Sturmian bounds for H₁₁¹⁰⁺ as a centred octagonal bipyramid

Nucleus 1 (charge 1) is at (0,0,0); nuclei 2–9 (charge 1) are at height z = 0, 3 from the z axis, at azimuths 0°, 45°, …, 315°; nucleus 10 (charge 1) is at (0,0,3.6); nucleus 11 (charge 1) is at (0,0,−3.6). They are held fixed. An electron in ℝ³, at distances r₁, …, r₁₁ from them, has H = −½Δ − 1/r₁ − … − 1/r₁₁ in atomic units. We enclose its ground energy E.

Bounds are rounded outwards (lower ones down, upper ones up), and the ratios Mv/v up for E's lower bound and down for its upper one. Gaps and percentages of −E come from the printed bounds.

The point group D₈h makes the sites within {2–9} and {10,11} equivalent. The table gives the distances Rᵢⱼ, the potential of the other charges Zⱼ, and ⟨H⟩ (rounded up) in each nucleus's own 1s orbital. Distances, overlaps and matrices are shown rounded, but used unrounded.
site | to 1 | to 2–9 | to 10,11 | Σ Zⱼ/Rᵢⱼ | 1s energy
1 | – | 3 (×8) | 3.6 (×2) | 3.22 | −3.69
2 | 3 | 2.30 (×2), 4.24 (×2), 5.54 (×2), 6 | 4.69 (×2) | 2.63 | −3.09
10 | 3.6 | 4.69 (×8) | 7.2 | 2.12 | −2.62
Site 1 gives E ≤ −3.69, and merging all 11 units of charge gives E ≥ −60.5.

In the inner product of −½Δ + k²/2, k/rᵢ = Σₙ Pᵢₙ/n, where Pᵢₙ projects on the n² Sturmians of shell n about site i (hydrogen orbitals, all with exponent k). So H ≥ −k²/2 exactly when K = Σ ZᵢPᵢₙ/n is at most k (Birman–Schwinger). Past shell N, replacing 1/n by 1/(N+1) raises K and gives a lower bound on E, while replacing it by 0 gives an upper bound. As Σₙ Pᵢₙ = 1, either leaves a finite matrix.

For N = 1, K ≤ 5.5 + ½Σ ZᵢPᵢ₁, and that sum's nonzero eigenvalues are those of Mᵢⱼ = S(Rᵢⱼ)Zⱼ, with the overlap S(R) = (1+kR)e^(−kR). For a positive v, the top one lies between the least and greatest (Mv)ᵢ/vᵢ (Collatz–Wielandt). At k = 6.1, S(2.30) = 1.2×10⁻⁵ and the rest are under 0.0005. With v = 1 the greatest ratio is 1.001. So K ≤ 5.5 + 1.001/2 ≤ 6.1, and E ≥ −18.605.
For the upper bound, K ≥ Σ ZᵢPᵢ₁. At k = 1.43, S(2.30) = 0.161, S(3) = 0.072, S(3.6) = 0.036, S(4.24) = 0.016, S(4.69) = 0.0095, S(5.54) = 0.0032, S(6) = 0.0018 and the rest are under 0.0005. Here are M, with its columns summed over equivalent sites, and a v:
M | 1 | 2–9 | 10,11 | v | Mv/v
1 | 1 | 0.580 | 0.071 | 1 | 1.579
2 | 0.072 | 1.362 | 0.019 | 1 | 1.434
10 | 0.036 | 0.076 | 1.000 | 0 | –
So K reaches 1.434 ≥ 1.43, and E ≤ −1.02245.

More shells, with k tuned, give these bounds in interval arithmetic. Only functions invariant under D₈h are needed, as the ground state is positive.
N | functions | tail 11/(N+1) | lower | upper | gap/(−E) | time
1 | 3 | 11/2 | −18.1 | −1.0 | 457% | 40 ms
2 | 8 | 11/3 | −9.40 | −1.50 | 211% | 30 ms
3 | 17 | 11/4 | −6.15 | −2.04 | 110% | 30 ms
4 | 29 | 11/5 | −4.65 | −2.56 | 56% | 30 ms
6 | 67 | 11/7 | −3.83 | −3.45 | 10% | 40 ms
8 | 126 | 11/9 | −3.766 | −3.711 | 1.5% | 50 ms
12 | 339 | 11/13 | −3.750 | −3.736 | 0.37% | 0.2 s
16 | 708 | 11/17 | −3.7463 | −3.7412 | 0.14% | 0.9 s
20 | 1281 | 11/21 | −3.7454 | −3.7426 | 0.075% | 2.6 s
From N = 12 to 20 the gap falls like N^−3.2. The upper bound passes site 1's −3.69 by N = 8. An uncertified Ritz calculation in 473 Gaussians gives −3.7442.

A cut only misprices the weight beyond it. Here, uncertified, are the N = 20 trial state's weights ⟨Pᵢₙ⟩ in percent, the Gaussians' ⟨1/rᵢ⟩ = −∂E/∂Zᵢ, and the same derivative of the N = 2 lower bound.
site | n=1 | 2 | 3 | 4 | 5 | 6 | 7 | 8 | n>8 | ⟨1/rᵢ⟩ | at N=2
1 | 36.2 | 33.3 | 17.6 | 8.3 | 3.3 | 0.7 | 0.1 | 0.1 | 0.4 | 0.963 | 1.46
2 | 1.2 | 3.4 | 9.3 | 19.2 | 26.8 | 22.9 | 10.7 | 3.0 | 3.5 | 0.346 | 1.80
10 | <0.1 | 0.3 | 1.7 | 7.6 | 20.9 | 33.0 | 25.7 | 6.8 | 4.0 | 0.267 | 1.44
So ⟨−½Δ⟩ ≈ −3.744 + 0.963 + 8×0.346 + 2×0.267 ≈ 0.52. Cutting only some sites from 16 shells to 2 drops the lower bound from −3.747 to −7.356 for {2–9} (96% of −E), −4.336 for {10,11} (16%) and −3.777 for {1} (0.80%).

Taking one nucleus away, with the others fixed, releases its repulsion less the rise in E:
removed | N | new E | repulsion lost | net energy released
1 | 16 | [−3.0991, −3.0913] | [3.2222, 3.2223] | [2.568, 2.579]
2 | 9 | [−3.447, −3.412] | [2.6300, 2.6301] | [2.296, 2.335]
10 | 15 | [−3.4840, −3.4782] | [2.1238, 2.1239] | [1.8566, 1.8653]
Losing nucleus 1 provably releases most among these.